Stability against breakup of charges (+3, −2, −2, +2) of masses (5, 2, 2, 1)

Four point charges move in continuous three-dimensional space, with H = Σ pᵢ²/2mᵢ + Σᵢ<ⱼ qᵢqⱼ/rᵢⱼ and ħ = 1. Particles 1 to 4 have charges +3, −2, −2, +2 and masses 5, 2, 2, 1. E is the bottom of the spectrum, at zero total momentum, with identical particles symmetric in space. Labels such as 12 name groups of particles. Is there a bound state, and by how much?

All bounds are rounded outwards (lower ones down, upper ones up), with T and the required −V rounded up. Percentages come from the printed numbers and, except the first trial function's, are rounded down.

By the HVZ theorem the continuum starts at the lowest breakup into two fragments. A trial energy proves binding only against lower bounds on those. A fragment with no attraction counts as 0, and a pair with attraction −g/r and ν = 1/mᵢ + 1/mⱼ has −g²/(2ν). Triples are bounded below by a verified local energy (Barta) or by their pairs. Upper bounds come from Gaussians or from their own breakups. Rounded outwards:
12, 13: g = 6, ν = 0.7, energy [−25.715, −25.714]
24, 34: g = 4, ν = 1.5, energy [−5.334, −5.333]
123: [−33.351, −33.252], at least 29% below its pair 12
124, 134: [−25.755, −25.714], not shown to be below its pair 12
234: [−5.671, −5.642], at least 5.7% below its pair 24

The breakups, up to symmetry, are:
fragments | their charges | energy
123 + 4 | −1, +2 | [−33.351, −33.252]
12 + 34 | +1, 0 | [−31.049, −31.047]
124 + 3 | +3, −2 | [−25.755, −25.714]
234 + 1 | −2, +3 | [−5.671, −5.642]
14 + 23 | +5, −4 | 0
The lowest is 123 + 4. If the lowest breakup has oppositely charged fragments, their 1/r tail binds them. So it's enough to get below the breakups whose fragments aren't oppositely charged, which lie at or above −31.049 (12 + 34). The fragments 123 + 4 already do, so the system is bound whatever a trial function gives.

A first trial function is exp(−Σ aᵢⱼrᵢⱼ²), with a₁₂ = a₁₃ = 12, a₂₄ = a₃₄ = 0.33 and the rest zero. Its kinetic energy is (3/2)Σaν ≈ (3/2)(2 × 12 × 0.7 + 2 × 0.33 × 1.5) ≈ 26.7. Each ⟨1/r⟩ is √(8/(πΩ)), where Ω is the pair's resistance in a network of conductances aᵢⱼ: Ω₁₂ = Ω₁₃ = 0.08222, Ω₁₄ = 1.557, Ω₂₃ = 0.1622, Ω₂₄ = Ω₃₄ = 1.556. The potential energy is −12 × 5.565 + 6 × 1.279 + 4 × 3.962 − 8 × 1.279 ≈ −53.5. The total, about −26.8, is 20% short of −33.351.

Sums of such Gaussians, symmetrized and with every aᵢⱼ locally optimized as a random search adds terms, under a growing cap on their widths, give in ball arithmetic the upper bounds U. Margins are relative, and rounded down.
Gaussians | U | margin below −33.351 | below −33.252 (no proof) | seconds
1 | −30.3 | −9.15% | −8.88% | 0.02
3 | −34.0 | 1.94% | 2.24% | 0.09
8 | −34.6 | 3.74% | 4.05% | 0.3
20 | −35.043 | 5.07% | 5.38% | 1.2
60 | −35.103 | 5.25% | 5.56% | 3.4
200 | −35.108 | 5.26% | 5.58% | 14

U first passes −33.351 with three Gaussians. The system is bound, by at least 1.75. A separate splitting of H into triples gives E ≥ −36.83, so the binding energy is at most 3.58.

In the last trial state (⟨1/r⟩ is rounded so as to raise the energy, and ⟨r⟩ is uncertified):
pairs | qᵢqⱼ | ⟨1/r⟩ | ⟨r⟩ | ⟨r⟩ of the pair alone
12, 13 | −6 | 6.7311 | 0.243 | 0.175
14 | +6 | 1.5754 | 0.867 | –
23 | +4 | 3.6857 | 0.361 | –
24, 34 | −4 | 1.7046 | 0.859 | 0.563
Its potential energy is thus V ≤ −70.214, and its kinetic energy is found to be T ≤ 46.379/m₁ + 24.082/m₂ + 24.082/m₃ + 1.7512/m₄. For other masses the same state, best dilated, gives E ≤ −V²/(4T). That proves binding if it's below each breakup whose fragments don't have opposite charges, since a 1/r tail binds any that do. For example:
change | T | E ≤ | those breakups ≥ | verdict
m₁ × 0.8 | 37.428 | −32.92 | −29.34 (12 + 34) | bound
m₁ × 1.25 | 33.254 | −37.06 | −32.61 (12 + 34) | bound
m₂ × 0.8 | 38.120 | −32.33 | −30.64 (13 + 24) | bound
m₂ × 1.25 | 32.701 | −37.69 | −35.34 (12 + 34) | bound
m₄ × 0.8 | 35.547 | −34.67 | −30.29 (12 + 34) | bound
m₄ × 1.25 | 34.759 | −35.45 | −31.87 (12 + 34) | bound
m₂ and m₃ × 0.8 | 41.130 | −29.96 | −26.75 (12 + 34) | bound
m₂ and m₃ × 1.25 | 30.293 | −40.68 | −35.72 (12 + 34) | bound
At the original masses it's enough that −V ≥ 68.438 > √(4 × 35.109 × 33.351). The repulsions add up to at most 24.20 and can only raise thresholds, so they could all be 7.3% stronger.